Bounds along a uniform stretch of LiH₆⁷⁺ (centred octahedron)

Two electrons move in the continuum around fixed nuclei: Li and H(2) are the poles of a regular octahedron and H(3), H(4), H(5) and H(6) go round its equator, all at a distance R from H(1) at its centre. In atomic units Ĥ = h₁ + h₂ + 1/r₁₂ + 24.6421…/R, with h = −∇²/2 − 1/r_H(1) − 3/r_Li − 1/r_H(2) − 1/r_H(3) − 1/r_H(4) − 1/r_H(5) − 1/r_H(6), and the last term of Ĥ is the Coulomb energy among the centres. The point group is C4v, with H(1) at (0, 0, −0.22)R, Li at (0, 0, 0.78)R, H(2) at (0, 0, −1.22)R and H(3) at (1.00, 0, −0.22)R and the others placed by symmetry. Enclose the lowest singlet and triplet at R = 1, 1.5 and 3, and the two-electron levels between those sizes.

Bounds are rounded outwards (lower ones down, upper ones up), with a²L rounded down and the tangents' coefficients up. Gaps come from the printed numbers.

Certified lower bounds on the lowest few levels of h are:

R | 1a₁ | 2a₁ | 3a₁ | 1e
1 | −9.063 | −6.879 | −4.536 | −5.589
1.5 | −7.437 | −5.382 | −3.867 | −4.347
3 | −5.952 | −3.204 | −2.668 | −2.668

The electrons' repulsion is positive, so filling those levels gives a lower bound, called bare. Bazley's bound restores part of the repulsion, by the Cauchy–Schwarz inequality 1/r₁₂ ≥ (Q r₁₂ Q)⁻¹ on a set Q of orbital pairs. Correlated Gaussians give the upper bound. If that lies below Bazley's bound ρ on the next level of the same symmetry (or a later one, if several are treated together), their residual, weighted by the inverse kinetic energy, gives a third lower bound (Temple and Lehmann). The lowest singlet has no node and so is totally symmetric, while for other spins the lower bounds are taken over every symmetry and Gaussians are tried in the likeliest. The leading configurations' weights are uncertified. These first tables omit the Coulomb energy among the centres, and give in brackets the gap to the upper bound as a share of the trial function's mean electron repulsion W.

R | lowest singlet found | W | bare | Bazley | ρ | best enclosure
1 | ¹A₁ (1a₁)² 94%, 1a₁ 2a₁ 4% | 1.363 | −18.126 | −16.695 (7.0%) | −14.788 | [−16.600104, −16.599657] (0.033%)
1.5 | ¹A₁ (1a₁)² 92%, 1a₁ 2a₁ 5% | 1.424 | −14.874 | −13.380 (9.8%) | −12.076 | [−13.241372, −13.241013] (0.025%)
3 | ¹A₁ (1a₁)² 96% | 1.561 | −11.904 | −10.345 (11%) | −8.772 | [−10.174830, −10.174651] (0.011%)

R | lowest triplet found | W | bare | Bazley | ρ | best enclosure
1 | ³A₁ 1a₁ 2a₁ 99% | 0.781 | −15.942 | −15.150 (1.6%) | −12.945 | [−15.138451, −15.137864] (0.075%)
1.5 | ³A₁ 1a₁ 2a₁ 98% | 0.597 | −12.819 | −12.207 (1.8%) | −10.81 | [−12.196643, −12.196068] (0.096%)
3 | ³A₁ 1a₁ 2a₁ 95%, 1a₁ 3a₁ 4% | 0.350 | −9.156 | −8.781 (2.8%) | −8.196 | [−8.772046, −8.771188] (0.25%)

R | triplet − singlet with Bazley's bounds | with the best
1 | [1.449657, 1.557136] | [1.461206, 1.462240]
1.5 | [1.034013, 1.183932] | [1.044370, 1.045304]
3 | [1.393651, 1.573812] | [1.402605, 1.403642]

Scaling lengths by R turns R²Ĥ into a kinetic energy plus R times a fixed potential, so for the total energy R²E is concave. At each size a, adding the centres' unrounded energy gives totals L ≤ E ≤ U. Chords of a²L bound R²E from below, and the trial function, of kinetic energy T, gives the tangent a²T + a(U − T)R from above. U is raised by 0.0001, which covers the rounding of T for R ≥ a/2.

a | singlet [L, U] | T | a²L | tangent | halfway to the next size
1 | [8.0420, 8.0426] | 6.4451 | 8.0420 | 6.4451 + 1.5975R | E(1.25) ∈ [4.86, 5.41]
1.5 | [3.1867, 3.1872] | 6.7262 | 7.1700 | 15.1340 − 5.3085R | E(2.25) ∈ [−1.1, 0.7]
3 | [−1.9608, −1.9605] | 7.2502 | −17.6472 | 65.2518 − 27.6321R | —

a | triplet [L, U] | T | a²L | tangent | halfway to the next size
1 | [9.5036, 9.5044] | 6.9759 | 9.5036 | 6.9759 + 2.5285R | E(1.25) ∈ [6.08, 6.49]
1.5 | [4.2314, 4.2322] | 5.8464 | 9.5206 | 13.1544 − 2.4213R | E(2.25) ∈ [0.4, 1.6]
3 | [−0.5581, −0.5570] | 5.0979 | −5.0229 | 45.8811 − 16.9647R | —